Temple's bound for H₁₃¹²⁺ as a centred icosahedron

Nucleus 1 (charge 1) is at the origin; nuclei 2–13 (charge 1) are 2 from the origin along the cyclic shifts of (0,±2,±(√5+1)). They are held fixed. An electron in ℝ³, at distances r₁, …, r₁₃ from them, has H = −½Δ − 1/r₁ − … − 1/r₁₃ in atomic units. We enclose its ground energy E from a trial function's mean ⟨H⟩ and variance σ².

Bounds are rounded outwards (lower ones down, upper ones up), and gaps come from the printed numbers. Each basis's ⟨H⟩ and Eckart's numerator are rounded up, and ρ and Eckart's denominator down.

The point group Ih makes the sites within {2–13} equivalent. The distances, which the sums use unrounded, are
site | to 1 | to 2–13 | others' charge/distance, summed | ⟨H⟩ in its 1s orbital
1 | – | 2 (×12) | 6.00 | −6.17
2 | 2 | 2.10 (×5), 3.40 (×5), 4 | 4.60 | −4.95

The ground state has no node, so the group leaves it unchanged, and all trial functions below are invariant too. If ρ is at most the next level of that symmetry, then ⟨(H−E)(H−ρ)⟩ ≥ 0, so E ≥ ⟨H⟩ − σ²/(ρ − ⟨H⟩) once ⟨H⟩ < ρ. Birman–Schwinger with N Sturmian shells on each of the 13 sites and a bounded tail certifies these floors under the first three such levels:
N | lowest | second | third | time
2 | −12.6 | −12.5 | −10.3 | 10 ms
4 | −6.76 | −5.98 | −5.09 | 10 ms
6 | −6.44 | −5.01 | −3.49 | 10 ms
8 | −6.43 | −4.92 | −3.33 | 20 ms
12 | −6.42 | −4.90 | −3.31 | 40 ms
20 | −6.413 | −4.891 | −3.305 | 0.5 s
So take ρ = −4.9.

As a first trial function u, add up
2e^(−0.15r₁²) + 10e^(−0.8r₁²) + 3e^(−5r₁²);
e^(−0.8rᵢ²) + e^(−5rᵢ²) for i = 2–13.
With T = −½Δ and V = T − H, normalized u has ⟨T⟩ = 0.55, ⟨V⟩ = 6.83, ‖Tu‖² = 1.097, 2⟨Tu,Vu⟩ = 9.505 and ⟨V²⟩ = 48.460. So ⟨H⟩ is in [−6.28, −6.27] and σ² = ‖Hu‖² − ⟨H⟩² ≈ 1.097 − 9.505 + 48.460 − 39.418, from unrounded integrals, is at most 0.634, which gives E ≥ −6.28 − 0.634/1.37 ≥ −6.75.

Now give each site Gaussians with exponents 0.04×2.5ʲ, j = 0–31 for s, 1–10 for p, 1–6 for d and 2–4 for f, and keep their combinations of that symmetry; the interval integrals take 23 s. Temple uses the Ritz vector, and Lehmann's bound is Temple's maximized over the basis, which grows in j or in angular momentum, whichever gives the smaller σ². The split is the percentage of σ² within 0.1 of a site, from 0.1 to 1, and beyond 1 (uncertified).
basis | size | ⟨H⟩ | σ² ≤ | split | Temple | Lehmann | its gap/(−E)
s, j≤3 | 8 | −6.368 | 0.589 | 42/54/4 | −6.77 | −6.73 | 5.6%
s, j≤6 | 14 | −6.409 | 0.301 | 84/15/1 | −6.61 | −6.58 | 2.7%
s, j≤10 | 22 | −6.4104 | 0.0745 | 76/20/4 | −6.460 | −6.451 | 0.63%
s, j≤15 | 32 | −6.4104 | 0.0267 | 30/58/12 | −6.429 | −6.423 | 0.20%
sp, j≤15 | 42 | −6.41151 | 0.00696 | 80/15/5 | −6.4162 | −6.4155 | 0.062%
sp, j≤20 | 52 | −6.411513 | 0.00234 | 41/46/13 | −6.41307 | −6.41249 | 0.015%
spd, j≤20 | 58 | −6.411573 | 0.000668 | 88/9/3 | −6.41202 | −6.41197 | 0.0062%
spd, j≤25 | 68 | −6.4115737 | 0.000169 | 53/37/10 | −6.411686 | −6.411646 | 0.0011%
spdf, j≤25 | 71 | −6.4115756 | 7.21×10⁻⁵ | 82/14/4 | −6.411624 | −6.411620 | 0.00069%
spdf, j≤31 | 83 | −6.4115756 | 2.01×10⁻⁵ | 33/53/14 | −6.411589 | −6.411586 | 0.00016%
In the last row Temple's bound is 2.01×10⁻⁵/1.51 ≈ 1.3×10⁻⁵ under ⟨H⟩, and beats the Sturmian floor −6.413.

Raising the top exponent from 9.8 to 381 divides σ² by 4.0 and lifts Temple's bound by 0.15, while the unrounded ⟨H⟩ moves by 0.001. A missing cusp costs variance in proportion to (charge × ψ)² at the site. The best ψ has |ψ| = 0.67 at {1} and |ψ| = 0.11 at {2–13}, which, counting every site, predicts shares of 76% and 24%; within 0.1 of the sites, the row spd, j≤20 has 78% and 22%.

Leaving out some of the 83 functions moves the two unrounded bounds as follows:
left out | ⟨H⟩ rises by | Lehmann falls by
j>10 | 5.2×10⁻⁶ | 0.030
exponents up to 0.1 | 1.9×10⁻⁸ | 5.9×10⁻⁷
p | 0.00037 | 0.0039
d | 3.6×10⁻⁵ | 0.00039
f | 1.9×10⁻⁶ | 2.6×10⁻⁵
those on {1} | 0.019 | 0.0095
those on {2–13} | 0.017 | 0.010

The second level's floor from N = 2, −12.5, is under E itself and can't serve as ρ. With ρ = −5.98 from N = 4, Temple's last gap would be 4.7×10⁻⁵ in place of 1.3×10⁻⁵. Ignoring symmetry, ρ couldn't exceed the first excited level, about −5.489 (uncertified), which would widen the gap at least 1.6-fold. Lehmann's method with two levels under ρ = −3.31 gives E ≥ −6.411581. Its floor for the second level of this symmetry, with the second Ritz value, puts that level in [−4.889466, −4.889401], which is [1.522109, 1.522180] above E. By Eckart's inequality, at most (⟨H⟩ − E)/(ρ − E) ≤ 5.4×10⁻⁶/1.51 ≤ 3.6×10⁻⁶ of the last Ritz vector's squared norm lies outside the true state. Altogether −6.411581 ≤ E ≤ −6.4115756.